Free energy of a mixed-spin Heisenberg cluster of six sites

Quantum spins a, c, d, f of size 3/2 and b, e of size 1/2 have H = ΣJ S·S′ = a·b + a·e + b·c + b·d + d·e + e·f + 2 (b·e + c·d). With ħ and Boltzmann's constant 1, bound F = −T ln Z at T = 3.

Bounds are rounded outwards (lower ones down, upper ones up), and the gaps between them come from the printed numbers.

There are 4⁴ × 2² = 1024 states. With X = S(S + 1) = 15/4 and 3/4, the means mₙ of Hⁿ over them are m₁ = 0, m₂ = ΣJ²XX′/3 = (6×(3/4)×(15/4) + 4×(3/4)² + 4×(15/4)²)/3 = 201/8 and, with three triangles, abe, bcd and bde, m₃ = (2/3)ΣΠ(JX) − ΣJ³XX′/6 = (2/3)(2×135/32 + 675/32) − (1071/8)/6 = −21/8. Exact integer traces give the next ones as 21351/16, −12495/32, 1457067/16, −1017177/16.

Adding angular momenta, b·(a + c + d) ≥ −11/4, e·(a + d + f) ≥ −11/4, 2 b·e ≥ −3/2 and 2 c·d ≥ −15/2, so H ≥ −29/2. Parallel spins give the ceiling 19/2.

Z/1024 is the mean over the spectrum of φ(x) = exp(−(1/3)x), whose derivatives alternate in sign. A Gauss, Radau or Lobatto rule replaces the spectrum by a few weighted nodes with the same first K moments. It fixes none, one or both of those two ends as nodes, and the others are the roots of an orthogonal polynomial. By Hermite's remainder it overestimates Z if it has a node at −29/2, and otherwise underestimates it.
K = 2: Radau gives (201/1883) φ(−29/2) + 0.8933 φ(201/116) ≈ 13.41 + 0.50, so F ≥ −28.693.
   Radau gives (722/923) φ(−201/76) + (201/923) φ(19/2) ≈ 1.889 + 0.009, so F ≤ −22.716.
K = 3: Lobatto gives 0.045837 φ(−29/2) + 0.79303 φ(−984/901) + 0.16113 φ(19/2) ≈ 5.758 + 1.141 + 0.007, so F ≥ −26.592.
   Gauss, from the roots of 536x² + 56x − 13467, gives 0.49479 φ(−5.0650) + 0.5052 φ(4.961) ≈ 2.6770 + 0.0967, so F ≤ −23.854.
K = 4: Radau, from the roots of 78732x² − 165718x − 1676739, gives 0.017443 φ(−29/2) + 0.57379 φ(−3.6809) + 0.4088 φ(5.786) ≈ 2.1913 + 1.9571 + 0.0594, so F ≥ −25.106.
   Radau, from the roots of 141756x² + 584626x − 2054607, gives 0.3391 φ(−6.392) + 0.5684 φ(2.268) + 0.09250 φ(19/2) ≈ 2.855 + 0.267 + 0.004, so F ≤ −24.213.
K = 5: Lobatto, from the roots of x² + 2.1476x − 16.653, gives 0.007478 φ(−29/2) + 0.41526 φ(−5.2935) + 0.5001 φ(3.146) + 0.07721 φ(19/2) ≈ 0.939 + 2.425 + 0.175 + 0.003, so F ≥ −24.589.
   Gauss, from the roots of x³ + 0.263334x² − 53.0844x − 3.99126, gives 0.23086 φ(−7.3816) + 0.5267 φ(−0.07517) + 0.2424 φ(7.193) ≈ 2.7036 + 0.5401 + 0.0220, so F ≤ −24.344.
K = 6: Radau, from the roots of x³ − 2.0980x² − 48.114x + 46.298, gives 0.003292 φ(−29/2) + 0.29918 φ(−6.4598) + 0.4992 φ(0.9410) + 0.1983 φ(7.617) ≈ 0.4136 + 2.5768 + 0.3648 + 0.0157, so F ≥ −24.440.
   Radau, from the roots of x³ + 5.3435x² − 32.133x − 77.623, gives 0.15828 φ(−8.1229) + 0.4431 φ(−2.000) + 0.3422 φ(4.779) + 0.05645 φ(19/2) ≈ 2.373 + 0.863 + 0.070 + 0.002, so F ≤ −24.383.

Twenty traces took 0.3 s. Gaps are relative to −T ln 1024 − F, which is 3.60 at the last row's midpoint, and K = 11 is skipped.
K | F ≥ | F ≤ | gap
6 | −24.440 | −24.383 | 1.6%
7 | −24.406 | −24.393 | 0.36%
8 | −24.3976 | −24.3955 | 0.058%
9 | −24.39634 | −24.39598 | 0.010%
10 | −24.396115 | −24.396062 | 0.0015%
12 | −24.39607539 | −24.39607445 | 2.6×10⁻⁵%
For the lower bound at K = 6, the bond-by-bond floor −33/2 gives −24.459, and the floor −10.64 from a certified diagonalization gives −24.411.

The susceptibility has χT = tr M²e^(−H/T)/Z, with M = ΣSᶻ. The same rules bound that trace, on the spectrum weighted by M², and it is divided by the opposite bound on Z. The mean of M² over all states is ΣX/3 = 11/2, that of M²H is (2/9)ΣJXX′ = 41/4, and higher powers of H give 2447/16, 19897/32, 143503/16, 5910147/128. With K = 12:
T | F ≥ | F ≤ | χT ≥ | χT ≤
12 | −84.215 | −84.214 | 4.708 | 4.709
6 | −43.596 | −43.595 | 4.074 | 4.075
3 | −24.397 | −24.396 | 3.265 | 3.266
3/2 | −15.994 | −15.992 | 2.616 | 2.621
3/4 | −12.79 | −12.62 | 1.82 | 2.98